A one-dimensional cluster A₂BC with contact forces

The real line holds two bosons A of mass 1, one particle B of mass 9 and one particle C of mass 1. H = Σpᵢ²/2mᵢ + Σgᵢⱼδ(xᵢ − xⱼ) over six pairs (ħ = 1), where g(AA) = −2, g(AB) = −2, g(AC) = −4 and g(BC) = 1. Is A₂BC stable, and where is the bottom E of its spectrum?

Decimal bounds, including those on the margin of stability, are rounded outwards (lower ones down, upper ones up). Percentages come from the printed bounds.

A pair of reduced mass μ has the cusp exp(−κ|x|), with κ = −μg: κ(AA) = 2 × 1/2 = 1, κ(AB) = 2 × 9/10 = 9/5, κ(AC) = 4 × 1/2 = 2 and κ(BC) = −1 × 9/10 = −9/10. So A₂ is bound at −½ × 1 × 2 = −1, AB is bound at −½ × 9/5 × 2 = −9/5 and AC is bound at −½ × 2 × 4 = −4.

Hall–Post: the internal kinetic energy is the sum of the pairs' relative ones with weights (mᵢ + mⱼ)/12, and each weight divides that pair's energy. Dropping the BC repulsion leaves E ≥ −1/(1/6) − 2 × (9/5)/(5/6) − 2 × 4/(1/6) = −1458/25 = −58.3200.

Barta: E is at least the least Hψ/ψ of any positive ψ. The product ψ of the six cusps cancels every δ, and decays in each gap at the rate a = Σκ of the pairs spanning it. With vᵢ = −∂ᵢ ln ψ/mᵢ, the six orderings up to reflection have
ordering | a | v | Hψ/ψ = −Σ½mv² | probability, rounded to sum to 1
AABC | 24/5, 38/5, 31/10 | −24/5, −14/5, 1/2, 31/10 | −288/25 − 98/25 − 9/8 − 961/200 = −2137/100 | 0.0904
AACB | 24/5, 38/5, 27/10 | −24/5, −14/5, 49/10, 3/10 | −288/25 − 98/25 − 2401/200 − 81/200 = −557/20 | 0.1038
ABAC | 24/5, 39/10, 31/10 | −24/5, 1/10, 4/5, 31/10 | −288/25 − 9/200 − 8/25 − 961/200 = −1669/100 | 0.1763
ABCA | 24/5, 39/10, 24/5 | −24/5, 1/10, −9/10, 24/5 | −288/25 − 9/200 − 81/200 − 288/25 = −2349/100 | 0.1138
ACAB | 24/5, 39/10, 27/10 | −24/5, 9/10, 6/5, 3/10 | −288/25 − 81/200 − 18/25 − 81/200 = −261/20 | 0.2024
BAAC | 27/10, 39/10, 31/10 | −3/10, −6/5, 4/5, 31/10 | −81/200 − 18/25 − 8/25 − 961/200 = −25/4 | 0.3133
The least value, in AACB, proves E ≥ −557/20 = −27.8500. The probabilities go as 1/Πa, and averaging with their unrounded values gives E ≤ −15.0385.

The v need not be a gradient. Squaring ∂ᵢ + mᵢvᵢ proves E ≥ −max Σ½mv² whenever the separation speeds of two neighbours, before and after their exchange, add up to at least −2g: 4 for AA, 4 for AB, 8 for AC and −2 for BC. The optimum rounds to this, with v reversed and negated in mirror images.
ordering | v | Σ½mv²
AABC | −4.51, −2.51, 0.53, 2.22 | 17.04835
AACB | −3.87, −1.87, 3.9, 0.21 | 17.04035
ABAC | −4.17, −0.08, 0.88, 3.99 | 17.0705
ABCA | −4.15, 0.11, −0.89, 4 | 17.06175
ACAB | −5.28, −1.33, 0.9, 0.64 | 17.07185
BAAC | −0.65, −0.74, 1.26, 5.31 | 17.0669
In ABAC, for instance, AB has 4.09 − 0.09 = 4 with BAAC, BA has 0.96 + 3.04 = 4 with AABC and AC has 3.11 + 4.89 = 8 with ABCA. Hence E ≥ −17.07185.

For an upper bound, let the rate in a gap depend freely on the two groups that it separates: a = 4.5 for A–ABC, 4 for B–A₂C, 3.9 for C–A₂B, 7.2 for A₂–BC and 4.8 for AB–AC.
ordering | probability, rounded to sum to 1 | v | Σ½mv² | contacts Σga
AABC | 0.1262 | −4.5, −2.7, 11/30, 3.9 | 21.98 | −9 − 14.4 + 3.9 = −19.5
AACB | 0.1230 | −4.5, −2.7, 3.2, 4/9 | 19.78 | −9 − 28.8 + 4 = −33.8
ABAC | 0.1893 | −4.5, −1/30, 0.9, 3.9 | 18.14 | −9 − 9.6 − 15.6 = −34.2
ABCA | 0.1640 | −4.5, −1/30, 0.3, 4.5 | 20.30 | −9 + 4.8 − 18 = −22.2
ACAB | 0.1846 | −4.5, −0.3, 0.8, 4/9 | 11.38 | −18 − 19.2 − 8 = −45.2
BAAC | 0.2129 | −4/9, −0.8, 0.9, 3.9 | 9.219 | −8 − 9.6 − 15.6 = −33.2
The unrounded entries give E ≤ −16.1113, and sums of 3, 8 and 24 such functions, with identical particles told apart and then symmetrized, give −16.2481, −16.4041 and −16.4395 (0.76 s).

Against E ≤ −16.4395, relative gaps are 255% for Hall–Post, 69% for Barta and 3.8% for the unrounded v, whose bound is −17.0602 (8 ms). Dropping the BC repulsion lowers that to −18.678. Uncertified, the optimum's multipliers (and the trial state) give probability 0.202 (0.206) to ABAC, 0.145 (0.181) to BAAC and 0.145 (0.171) to ACAB, the trial state's three likeliest orderings, while ⟨δ⟩ is 2.23 (2.19) for AA, 2.66 (2.56) for AB, 2.53 (2.49) for AC and 1.25 (1.68) for BC.

The same bound on the fragments gives thresholds of at least −11.4912 for B + A₂C, at least −6.1753 for C + A₂B, at least −5.8607 for A + ABC, −29/5 for AB + AC and −1 for A₂ + BC. So A₂BC is stable, by at least 4.9483, or about 30% of |E|.